Stability against breakup of charges (−3, +1, +4, −2) of masses (3, 2, 1, 1)

Four point charges move in continuous three-dimensional space, with H = Σ pᵢ²/2mᵢ + Σᵢ<ⱼ qᵢqⱼ/rᵢⱼ and ħ = 1. Particles 1 to 4 have charges −3, +1, +4, −2 and masses 3, 2, 1, 1. E is the bottom of the spectrum, at zero total momentum. Labels such as 12 name groups of particles. Is there a bound state, and by how much?

All bounds are rounded outwards (lower ones down, upper ones up). Percentages come from the printed numbers and, except the first trial function's, are rounded down.

By the HVZ theorem the continuum starts at the lowest breakup into two fragments. A trial energy proves binding only against lower bounds on those. A fragment with no attraction counts as 0, and a pair with attraction −g/r and ν = 1/mᵢ + 1/mⱼ has −g²/(2ν). Triples are bounded below by a verified local energy (Barta) or by their pairs. Upper bounds come from Gaussians or from their own breakups. Rounded outwards:
12: g = 3, ν = 5/6, energy −5.4
13: g = 12, ν = 4/3, energy −54
24: g = 2, ν = 1.5, energy [−1.334, −1.333]
34: g = 8, ν = 2, energy −16
123: [−54.089, −54.000], not shown to be below its pair 13
124: [−5.408, −5.400], not shown to be below its pair 12
134: [−55.866, −55.740], at least 3.2% below its pair 13
234: [−16.030, −16.000], not shown to be below its pair 34

The breakups are:
fragments | their charges | energy
134 + 2 | −1, +1 | [−55.866, −55.740]
13 + 24 | +1, −1 | [−55.334, −55.333]
123 + 4 | +2, −2 | [−54.089, −54.000]
12 + 34 | −2, +2 | −21.4
234 + 1 | +3, −3 | [−16.030, −16.000]
124 + 3 | −4, +4 | [−5.408, −5.400]
14 + 23 | −5, +5 | 0
The lowest is 134 + 2. If the lowest breakup has oppositely charged fragments, their 1/r tail binds them. Here every breakup is of that type. So the system is bound whatever a trial function gives.

A first trial function is exp(−Σ aᵢⱼrᵢⱼ²), with a₁₂ = 0.15, a₁₃ = 23, a₂₄ = 0.46, a₃₄ = 0.18 and the rest zero. Its kinetic energy is (3/2)Σaν ≈ (3/2)(0.15 × 5/6 + 23 × 4/3 + 0.46 × 1.5 + 0.18 × 2) ≈ 47.8. Each ⟨1/r⟩ is √(8/(πΩ)), where Ω is the pair's resistance in a network of conductances aᵢⱼ: Ω₁₂ = 3.589, Ω₁₃ = 0.04335, Ω₁₄ = 3.428, Ω₂₃ = 3.592, Ω₂₄ = 1.847, Ω₃₄ = 3.418. The potential energy is −3 × 0.8423 − 12 × 7.664 + 6 × 0.8619 + 4 × 0.8420 − 2 × 1.174 − 8 × 0.8631 ≈ −95.2. The total, about −47.4, is 15% short of −55.866.

Sums of such Gaussians, with every aᵢⱼ locally optimized as a random search adds terms, under a growing cap on their widths, give in ball arithmetic the upper bounds U. Margins are relative, and rounded down.
Gaussians | U | margin below −55.866 | below −55.740 (no proof) | seconds
1 | −47.6 | −14.8% | −14.7% | 0.02
3 | −55.4 | −0.835% | −0.610% | 0.07
8 | −56.0 | 0.239% | 0.466% | 0.3
20 | −56.334 | 0.837% | 1.06% | 0.8
60 | −56.406 | 0.966% | 1.19% | 2.0
200 | −56.413 | 0.979% | 1.20% | 9.1

U first passes −55.866 with eight Gaussians. The system is bound, by at least 0.547. A separate splitting of H into triples gives E ≥ −57.01, so the binding energy is at most 1.27.

In the last trial state (⟨1/r⟩ is rounded so as to raise the energy, and ⟨r⟩ is uncertified):
pairs | qᵢqⱼ | ⟨1/r⟩ | ⟨r⟩ | ⟨r⟩ of the pair alone
12 | −3 | 0.96023 | 1.38 | 0.417
13 | −12 | 8.9494 | 0.168 | 0.167
14 | +6 | 1.6106 | 0.906 | –
23 | +4 | 0.94649 | 1.39 | –
24 | −2 | 1.1958 | 1.26 | 1.13
34 | −8 | 1.7013 | 0.906 | 0.375